The ground-state spin of Fe₈ as a polyhedron of 8 triangles and 2 quadrilaterals

All 8 sites are Fe³⁺ (s = 5/2). H = Σ J Sᵢ·Sⱼ over 16 bonds (model values, cm⁻¹):
J = 40 on 1–2, 1–5, 1–6, 2–3, 3–4, 4–5, 4–7, 6–7
J = 10 on 2–5, 2–8, 3–5, 3–8, 5–6, 5–7, 6–8, 7–8
Without diagonalizing, which total spin from 0 to 20 has the least energy E(S)? M is the total Sᶻ.

Bounds are rounded outwards (lower ones down, upper ones up). Differences and the percentage come from the printed bounds.

Lieb–Mattis fails on the loop 1–2–5–1, with its 3 antiferromagnetic bonds. A best collinear state turns 2, 4, 6 down and frustrates 1–5, 3–5, 3–8, 5–7, 7–8, for an energy −2500 + 2×500 = −1500 and |M| = 5. Others tie with it at |M| = 0.

S(A) sums the spins on the sites A, and a ⊗ b → c gives the sizes of two spins and of their sum. In a coupled state Sᵢ acts as gᵢS(A) (projection theorem), with g = 1 at first. Joining A to B adds the energy K times the product S(A)·S(B), where K = Σ J gᵢgⱼ over the bonds between them:
  Align S(2,6) to 5: g = 1/2.
  Align S(3,7) to 5: g = 1/2.
  Align S(4,8) to 5: g = 1/2.
  S(4,8) with S₅, 5 ⊗ 5/2 → 5/2: product (8.75 − 30 − 8.75)/2 = −15, K = 40×(1/2) = 20, energy −300; g scales by (30 − 15)/8.75 = 12/7 and −5/7.
  S(3,7) with S(4,5,8), 5 ⊗ 5/2 → 5/2: product (8.75 − 30 − 8.75)/2 = −15, K = 2×40×(1/2)×(6/7) + 2×10×(−5/7)×(1/2) + 2×10×(1/2)×(6/7) = 250/7, energy −3750/7; g scales by (30 − 15)/8.75 = 12/7 and −5/7.
  S₁ with S(3,4,5,7,8), 5/2 ⊗ 5/2 → 5: product (30 − 8.75 − 8.75)/2 = 6.25, K = 40×(25/49) = 1000/49, energy 6250/49; g scales by 1/2 and 1/2.
  S(1,3,4,5,7,8) with S(2,6), 5 ⊗ 5 → 0: product (0 − 30 − 30)/2 = −30, K = 2×40×(1/2)×(1/2) + 2×40×(3/7)×(1/2) + 2×10×(25/98)×(1/2) + 2×10×(−15/49)×(1/2) = 1795/49, energy −53850/49.
So min E ≤ −300 − 3750/7 + 6250/49 − 53850/49 = −12650/7, with S = 0. A matrix-product state certifies E(1) ≤ −1955. Any sector with a lower bound above that is out.

Split H − 184M into solvable pieces, whose minima add up to a lower bound. M′ is a piece's own M:
  23 S₁·S₂ − 46M′ is least at 5/2 ⊗ 5/2 → 1: 23×(−7.75) − 46×1 = −224.25; likewise S₁·S₆, S₃·S₄ and S₄·S₇
  13 S₁·S₅ − 26M′ is least at 5/2 ⊗ 5/2 → 1: 13×(−7.75) − 26×1 = −126.75; likewise S₄·S₅
  30 S₂·S₃ − 60M′ is least at 5/2 ⊗ 5/2 → 1: 30×(−7.75) − 60×1 = −292.5; likewise S₆·S₇
  7 S₁·S(2,5,6) is least at 5/2 ⊗ 15/2 → 5: 7×(−21.25) = −148.75; likewise S₄·S(3,5,7)
  5 S(1,2,5)² − 33M′ is least at spin 5/2: 5×8.75 − 33×(5/2) = −38.75; likewise S(1,5,6)², S(3,4,5)² and S(4,5,7)²
  5 S(2,3,8)² − 45M′ is least at spin 7/2: 5×15.75 − 45×(7/2) = −78.75; likewise S(6,7,8)²
Bonds in several pieces get their full J: 23 + 10 + 7 = 40 on 1–2; 13 + 2×10 + 7 = 40 on 1–5; 30 + 10 = 40 on 2–3 (and bonds equivalent by symmetry). The pieces' fields total 2×46 + 2×33 + 26 = 184 on 1, 4; 60 + 46 + 45 + 33 = 184 on 2, 3, 6, 7; 4×33 + 2×26 = 184 on 5; 2×45 = 90 on 8. The field missing on single spins costs at most 94×(5/2) = 235. Subtract the squares' s(s+1) terms, 787.5. The sum is −4×224.25 − 2×126.75 − 2×292.5 − 2×148.75 − 4×38.75 − 2×78.75 − 235 − 787.5 = −3368, so at M = S, E(S) ≥ −3368 + 184S. That reaches −1955 at S ≈ 7.68, and excludes S ≥ 8.

A moment bound minimizes ⟨H⟩ requiring only ⟨O†O⟩ ≥ 0 for spin polynomials O of a given degree (at degree 3, scalars and vectors on connected sites), and that S² acts as S(S+1) in the moments used. Optimality adds two facts about a sector's lowest state: ⟨[H, Sᵢ·Sⱼ×Sₖ]⟩ = 0, and ⟨[O, [H, O]]⟩ ≥ 0 for O = Σ c Sᵢ·Sⱼ. Certified bounds on E(S) (costs are for S = 1), with a dash where one wasn't run:
S | multiplets | degree 1 (11 moments, <0.1 s) ≥ | degree 2 (135, 0.1 s) ≥ | + optimality (135, 0.2 s) ≥ | + degree 3 (926, 2 s) ≥ | trial ≤
0 | 2666 | −2315.4 | −1959.9 | −1956.6 | −1947.8 | −1941.5
1 | 7700 | −2327.7 | −1972.8 | −1969.4 | −1956.0 | −1955.0
2 | 11,900 | −2310.7 | −1962.5 | −1958.4 | −1945.4 | −1940.2
3 | 14,875 | −2283.5 | −1940.0 | – | – | –
4 | 16,429 | −2244.0 | −1900.6 | – | – | –
5 | 16,576 | −2188.5 | −1836.0 | – | – | –
6 | 15,520 | −2109.1 | −1743.6 | – | – | –
7 | 13,600 | −2002.0 | −1623.1 | – | – | –
At S = 0 the degree 3 minimization didn't converge, so that bound holds but may be needlessly low.
The spins not listed are already excluded.

Degree 1 removes none; degree 2 removes S = 3 to 7; optimality removes none; degree 3 removes S = 0 and 2. E(1) is enclosed to 1 cm⁻¹ (0.051% of 1955). So the ground state has S = 1, and not the collinear 0 or 5. The lowest level of another spin lies between −1947.8 + 1955 = 7.2 and −1941.5 + 1956 = 14.5 cm⁻¹ higher.

Uncertified mean ⟨Sᶻᵢ⟩ at M = S = 1 in the last relaxation (trial state in brackets): 0.56 (0.57) on {1,4}, −0.22 (−0.22) on {2,3,6,7}, −0.96 (−0.98) on {5}, 1.74 (1.74) on {8}. Over all sites they add up to M, apart from rounding.